The transverse-field Ising model on a 15-site fragment of the face-centred cubic lattice, at Γ = 4

With Pauli matrices on 15 sites, H = C − Γ Σ Xᵢ and C = Σ J ZᵢZⱼ over 30 bonds:
J = 2 on 7–8, 8–13, 9–13, 13–14
J = 1 on 1–5, 3–6, 3–7, 3–8, 4–9, 4–10, 5–6, 6–7, 6–12, 7–12, 8–12, 9–10, 10–14, 11–14, 14–15
J = −1 on 1–2, 1–6, 2–3, 2–5, 2–6, 4–8, 8–9, 10–11, 10–13, 10–15, 11–15
Bound the lowest energy E₀.

Bounds are rounded outwards (lower ones down, upper ones up), and the values g(b) are rounded down before they are summed. Errors come from the printed bounds.

C is least, −24, in 6 configurations, such as {1,2,4,6,8,9,14} down, which frustrates 2–3, 2–5, 3–7, 4–9, 7–12. So −24 − 15×4 = −84 ≤ E₀ ≤ −60, the energy with every X = 1. Give each site half of its bonds' energy, of size at most ½Σ|J|. Xᵢ anticommutes with that, so E₀ ≥ −6×√(4² + 1.5²) − 2×√(4² + 2²) − 3×√(4² + 2.5²) − 2×√(4² + 3²) − √(4² + 3.5²) − √(4² + 4²) ≥ −69.700.

No off-diagonal element is positive, so E₀ ≥ min Hψ/ψ over configurations, for any ψ > 0 (Barta). Take ψ = r^(C/2) with r = 0.8906. If flipping site i raises C by 2bᵢ, then Hψ/ψ = Σ g(bᵢ) with g(b) = −b/2 − 4×0.8906ᵇ, which is at least −5.584 at b = 8, −5.278 at 7, −4.996 at 6, −4.742 at 5, −4.517 at 4, −4.326 at 3, −4.173 at 2, −4.063 at 1, −4 at 0, −3.992 at −1, −4.044 at −2, −4.163 at −3, −4.359 at −4, −4.64 at −5, −5.017 at −6, −5.501 at −7, −6.107 at −8. The worst configuration at 9 of the 25 values of C:
C | configurations | down spins of the worst | Hψ/ψ
−24 | 6 | {1,2,4,6,8,9,14} | g(8) + g(7) + 2g(6) + g(5) + 4g(3) + 4g(1) + 2g(0) ≥ −67.152
−22 | 30 | {1,2,4,5,6,8,9,14} | g(8) + g(7) + g(6) + g(5) + g(4) + 3g(3) + g(2) + 4g(1) + g(0) + g(−1) ≥ −66.512
−20 | 58 | {4,5,8,9,14} | g(8) + g(7) + g(6) + g(5) + 4g(3) + g(2) + 2g(1) + 2g(0) + 2g(−1) ≥ −66.187
−8 | 1790 | {1,2,4,6,9,14} | 2g(6) + g(5) + 4g(3) + 2g(1) + g(0) + 2g(−1) + g(−2) + g(−3) + g(−8) ≥ −66.462
0 | 4104 | {2,4,5,9,14} | g(6) + g(5) + 4g(3) + 2g(1) + g(−1) + 2g(−2) + g(−3) + g(−4) + g(−5) + g(−8) ≥ −66.517
4 | 3404 | {1,2,4,9,14} | g(6) + g(5) + 3g(3) + 2g(1) + 2g(−1) + g(−2) + g(−3) + g(−4) + g(−5) + g(−6) + g(−8) ≥ −67.156
6 | 2688 | {2,4,9,14} | g(6) + g(5) + 3g(3) + g(1) + 2g(−1) + 2g(−3) + 3g(−4) + g(−5) + g(−8) ≥ −66.913
8 | 1882 | {3,5,6,7,8,12,14} | g(5) + 3g(3) + g(2) + g(1) + g(−1) + g(−2) + 2g(−3) + 2g(−4) + 2g(−5) + g(−6) ≥ −65.333
24 | 2 | {2,4,9,10} | 4g(−1) + 5g(−3) + 4g(−4) + g(−5) + g(−8) ≥ −64.966
The other 16 values of C give at least −66.785, so Barta's bound is E₀ ≥ −67.156.

The eigenvector certifies −62.90181 ≤ E₀ ≤ −62.90180. It has mean X ≈ 0.94, and weight ≈ 0.0050 on the 6 minima of C. Optimized Barta and Rayleigh bounds, with sizes counted after symmetry, and errors from that upper end relative to the 2.9018 that it gains below −60:
  log ψ ∝ C (1 parameter): −67.147 (146%) and −62.804 (3.4%)
  a weight per bond (28 parameters, 3 s): −64.738 (63%) and −62.843 (2.0%)
  + ZᵢZⱼ at distance 2 (56 parameters, 9 s): −63.576 (23%) and −62.8967 (0.18%)
  + all ZᵢZⱼ (92 parameters, 12 s): −63.336 (15%) and −62.8995 (0.079%)
  + any function of each bᵢ (124 parameters, 51 s): −63.028 (4.3%) and −62.9014 (0.014%)
Minimizing ⟨H⟩ subject only to ⟨O†O⟩ ≥ 0 needs no enumeration. It gives −63.087 (6.4%; 290 moments) with O spanned by 1 and single Paulis and −63.087 (6.4%; 902 moments, 0.4 s) with bond ZZ too.

The two simple lower bounds at other fields, each retuned, with wC shared out among the sites and the rest bounded by C's minimum:
Γ | w | anticommutation ≥ | r | Barta ≥ | E₀ ≤
0.25 | 0.1 | −26.74 | 0.605 | −25.39 | −24.55
1 | 0.45 | −34.94 | 0.7392 | −31.33 | −28.28
3 | 1 | −57.15 | 0.863 | −53.98 | −49.14
10 | 1 | −154.24 | 0.9518 | −153.09 | −151.07